Local energies of the spin-½ XYZ chain with a field along z

Each site n ∈ ℤ has a spin Sₙ of length ½ (ħ = 1), and

H = Σₙ [−SˣₙSˣₙ₊₁ − 0.5 SʸₙSʸₙ₊₁ − 0.4 SᶻₙSᶻₙ₊₁ − 1.5 Sᶻₙ].

Bound the ground-state energy per site, e, by Barta's inequality with Jastrow functions.

Bounds are rounded outwards (lower ones down, upper ones and ⟨H⟩ up), but a fraction's decimal after ≈ is rounded to the nearest. Gaps come from the printed bounds.

No off-diagonal element in the z basis is positive. The ground state is then nonnegative, so for any ψ > 0, e is an average of the local energy Hψ/ψ per site over configurations, and at least its minimum.

For ψ = 1 the local energy is −0.975 on the repeated pattern ↑, 0.525 on ↓, −0.275 on ↑↓, −61/120 on ↑↑↓ and −0.625 on ↑↑↑↓, and a search of all patterns finds nothing lower than −0.975.

For ψ = Πₙ u^(Sᶻₙ), lowering Sᶻₙ and lowering Sᶻₙ₊₁ multiplies ψ by u⁻²; lowering Sᶻₙ and raising Sᶻₙ₊₁, by 1.

pattern | local energy | at u = 3
↑ | −0.85 − 0.125u⁻² | −0.8639
↓ | 0.65 − 0.125u² | −0.4750
↑↓ | −0.275 | −0.2750
↑↑↓ | −7/15 − (1/24)u⁻² | −0.4713
↑↑↑↓ | −0.5625 − 0.0625u⁻² | −0.5694

Each piece of the local energy depends on at most two consecutive spins, so a configuration is a path through overlapping words, and the lowest is a cycle. The table shows a few, including the lowest from a search of them all, the pattern ↑, so e ≥ −311/360 ≈ −0.8639. In units of 1/360, the pieces that depend on a word's last spin and on none later add up to −311 on ↑↑, 171 on ↑↓, −369 on ↓↑, −171 on ↓↓. With V equal to 0 on ↑, −58 on ↓, adding V(word without its first spin) − V(word without its last) brings each to −311 or more.

For ψ = Πₙ u^(Sᶻₙ) v^(2 SᶻₙSᶻₙ₊₁), lowering Sᶻₙ and lowering Sᶻₙ₊₁ multiplies ψ by u⁻² v^(−2Sᶻₙ₋₁ − 2Sᶻₙ₊₂); lowering Sᶻₙ and raising Sᶻₙ₊₁, by v^(−2Sᶻₙ₋₁ + 2Sᶻₙ₊₂).

pattern | local energy | at u = 3, v = 3/2
↑ | −0.85 − 0.125u⁻²v⁻² | −0.8562
↓ | 0.65 − 0.125u²v⁻² | 0.1500
↑↓ | 0.1 − 0.375v² | −0.7438
↑↑↓ | −7/15 − (1/24)u⁻²v² | −0.4771
↑↓↓ | 1/30 − (1/24)u²v² | −0.8104

With words of four spins, the search finds no cycle below the pattern ↑, so e ≥ −1387/1620 ≈ −0.8562.

A matrix-product state of bond dimension 8 gives e ≤ −0.854792. Each row below optimizes one factor for every product of z components of its type. The factors printed above were simplified, so a row of the same type can do better. A gap is the distance to −0.854792 as a fraction of |e| ≈ 0.854792.

products | factors | e ≥ | gap | some lowest patterns | ⟨H⟩ in ψ | time
one site | 1 | −0.8604 | 0.66% | ↑, ↓ | −0.777 | 0.01 s
pairs, distance ≤ 1 | 2 | −0.8559 | 0.13% | ↑, ↑↓, ↑↓↓ | −0.834 | 0.01 s
pairs, distance ≤ 2 | 3 | −0.85512 | 0.038% | ↑, ↑↓↓, ↑↑↓↓ | −0.839 | 0.01 s
pairs, distance ≤ 3 | 4 | −0.85503 | 0.028% | ↑, ↑↓, ↑↑↓↓ | −0.840 | 0.01 s
pairs, distance ≤ 4 | 5 | −0.85500 | 0.024% | ↑, ↑↓, ↑↑↓↓ | −0.842 | 0.03 s
pairs, distance ≤ 5 | 6 | −0.85499 | 0.023% | ↑, ↑↓, ↑↑↓↓ | −0.842 | 0.05 s
pairs, distance ≤ 6 | 7 | −0.85498 | 0.022% | ↑, ↑↓, ↑↑↑↑↑↓↓ | not computed | 0.2 s
degree ≤ 4, distance ≤ 4 | 15 | −0.854810 | 0.0021% | ↑, ↑↑↓, ↑↓↓ | −0.8530 | 0.2 s
degree ≤ 4, distance ≤ 5 | 26 | −0.854803 | 0.0013% | ↑, ↑↑↓, ↑↑↓↓ | −0.8530 | 0.5 s

So local energies and that state give −0.854803 ≤ e ≤ −0.854792. The lower bound comes from the optimized factors of the row “degree ≤ 4, distance ≤ 5”, by a separate certificate that is not printed. For comparison, locally translation-invariant density matrices on seven spins give e ≥ −0.854796 (0.6 s). Altogether, with those density matrices, −0.854796 ≤ e ≤ −0.854792.